Bounds on the spin states of two spin-3/2 ions joined by a ligand at 150°

The cluster has eight orbitals and 10 electrons, with model parameters in eV:
- ions A and B: orbitals d₁, d₂ and d₃ at ε = −3.8; U = 4, J = 0.8
- ligand L: orbitals x and y at ε = −6; U = 4, J = 1.2
Each atom has Σ εᵢnᵢ + U Σ nᵢ↑nᵢ↓, plus Kanamori's (U − 5J/2)nᵢnⱼ − 2J Sᵢ·Sⱼ + J(c†ᵢ↑c†ᵢ↓cⱼ↓cⱼ↑ + h.c.) for each pair of its orbitals. The hopping −t Σσ (c†ᵢσ cⱼσ + h.c.) has t = 0.77 for A(d₁)–L(x); t = −0.77 for B(d₁)–L(x); t = 0.21 for A(d₁)–L(y) and B(d₁)–L(y).

E(S) is this finite model's lowest energy with total spin S, measured from −25.2 eV, the rounded minimum without hopping. Which spin is lowest, and how much of the Hilbert space does a proof need?

Bounds are rounded outwards (lower ones down, upper ones up, after a tiny safety margin that can shift even round values). Differences and percentages come from the printed numbers, and those marked ≤ are rounded up.

Write n(s) for an atom with n electrons and spin s. The atomic multiplets used below are
- A and B: 2(1) at −6; 2(0) at −4.4; 3(3/2) at −6.6; 3(1/2) at −4.2; 4(1) at −1.6; 4(0) at 0
- L: 2(1) at −11.6; 2(0) at −9.2 and −6.8; 3(1/2) at −12; 4(0) at −12

Sort the states of spin S into classes by the multiplet on each atom, merging classes that differ by a symmetry of the bond pattern. If a state's parts have lengths xₖ, then ⟨H⟩ ≥ Σ fₖxₖ² − 2Σ τₖₗxₖxₗ, where fₖ is class k's atomic energy and τₖₗ, for l < k, is the norm of the hopping between two classes. So this comparison matrix's lowest eigenvalue bounds E(S) from below. H also conserves the parity of the electron count in each of {A(d₁), L(x), L(y), B(d₁)}, A(d₂), A(d₃), B(d₂) and B(d₃), so each parity sector can have its own matrix, and E(S) is at least the least of their bounds. Numerically a lowest state lies in (even, odd, odd, odd, odd) for S = 0 and 3. There the matrix has 13 classes for S = 0 and three classes for S = 3.

class | A L B | f | τ to earlier rows, S = 0 | τ to earlier rows, S = 3 | x² at the bound, S = 0 | true weight
1 | 3(3/2) 4(0) 3(3/2) | 0 | – | – | 0.948 | 0.951
2 | 3(1/2) 4(0) 3(1/2) | 4.8 | – | no such state | <10⁻⁵ | <10⁻⁵
3 | 4(1) 3(1/2) 3(3/2) | 5 | 1.13 to 1 | 1.13 to 1 | 0.050 | 0.048
4 | 4(1) 4(0) 2(1) | 5.6 | 0.922 to 3 | no such state | 0.001 | 0.0009
5 | 4(1) 3(1/2) 3(1/2) | 7.4 | 1.13 to 2, 0.652 to 4 | no such state | 0.00006 | 0.00002
6 | 4(0) 4(0) 2(0) | 8.8 | – | no such state | <10⁻⁵ | <10⁻⁵
7 | 4(0) 3(1/2) 3(1/2) | 9 | 1.13 to 2, 1.13 to 6 | no such state | <10⁻⁵ | <10⁻⁵
8 | 4(1) 2(1) 4(1) | 10.4 | 0.652 to 3, 0.922 to 5 | 1.13 to 3 | 0.0002 | 0.00004
9 | 4(1) 2(1) 4(0) | 12 | 0.798 to 5, 0.798 to 7 | no such state | <10⁻⁵ | <10⁻⁵
10 | 4(1) 2(0) 4(1) | 12.8 | 0.922 to 3, 0.652 to 5 | no such state | 0.0003 | 0.0002
11 | 4(1) 2(0) 4(1) | 15.2 | 0.922 to 3, 0.652 to 5 | no such state | 0.0002 | 0.0001
12 | 4(0) 2(0) 4(0) | 16 | 1.13 to 7 | no such state | <10⁻⁵ | <10⁻⁵
13 | 4(0) 2(0) 4(0) | 18.4 | 1.13 to 7 | no such state | <10⁻⁵ | <10⁻⁵

With their entries unrounded, the matrices' lowest eigenvalues are at least −0.2577 and −0.2485. Next, keep all states below a cut in f. Alone they give an upper bound. Keeping their coupling to the rest, whose own block is replaced by floors from its comparison matrix, gives a lower bound. For S = 0 the cuts keep 1, 1, 56, 341 and 677 of 1176 states. The last row is a verified diagonalization, and the others took 21 s in all.

method | E(0) | E(1) | E(2) | E(3)
classes by charge alone | ≥ −0.5125 | ≥ −0.5125 | ≥ −0.3941 | ≥ −0.2509
classes by multiplet | ≥ −0.2609 | ≥ −0.2910 | ≥ −0.2913 | ≥ −0.2509
classes by multiplet and parity | ≥ −0.2577 | ≥ −0.2745 | ≥ −0.2753 | ≥ −0.2485
cut at 1 eV | [−0.258, 0.001] | [−0.275, 0.001] | [−0.276, 0.001] | [−0.249, 0.001]
cut at 3 eV | [−0.258, 0.001] | [−0.275, 0.001] | [−0.276, 0.001] | [−0.249, 0.001]
cut at 6 eV | [−0.2562, −0.2478] | [−0.2599, −0.2470] | [−0.2526, −0.2454] | [−0.2444, −0.2429]
cut at 10 eV | [−0.2536, −0.2479] | [−0.2521, −0.2471] | [−0.2490, −0.2454] | [−0.2444, −0.2429]
cut at 16 eV | [−0.2536, −0.2535] | [−0.2521, −0.2520] | [−0.2490, −0.2489] | [−0.2444, −0.2443]
all states | [−0.25353, −0.25352] | [−0.25202, −0.25201] | [−0.24898, −0.24897] | [−0.24439, −0.24438]

For S = 0 the multiplet bound in the sector shown misses the last row's upper end by 0.00418 eV, or 1.6% of |E(0)|, which measures the gain from hopping. Making the true state's couplings between classes all negative changes nothing, so the slack comes from its parts not attaining the norms and floors. The ground state is a singlet, and the triplet is 1.50 to 1.52 meV higher. Given its upper bound, the rows down to the cut at 10 eV already exclude the other spins shown. Comparing the bounds by multiplet and parity with each other would wrongly favour S = 2. Successive intervals from S = 0 are in the ratio 1 : 2.01 : 3.04, where a Heisenberg coupling gives 1 : 2 : 3 and pure double exchange gives equal ones.

With every hopping scaled, the bound by multiplet and parity and a numerical eigenvector give these brackets.

factor | E(0) | E(1) | E(2) | E(3) | width/|E(0)|
0.25 | [−0.01594, −0.01592] | [−0.01600, −0.01591] | [−0.01601, −0.01590] | [−0.01590, −0.01588] | ≤0.13%
0.5 | [−0.06389, −0.06362] | [−0.0649, −0.0635] | [−0.0650, −0.0633] | [−0.06329, −0.06300] | 0.42%
1.5 | [−0.587, −0.566] | [−0.679, −0.559] | [−0.678, −0.546] | [−0.543, −0.525] | 3.7%
2 | [−1.057, −0.996] | [−1.357, −0.979] | [−1.322, −0.943] | [−0.930, −0.884] | 6.1%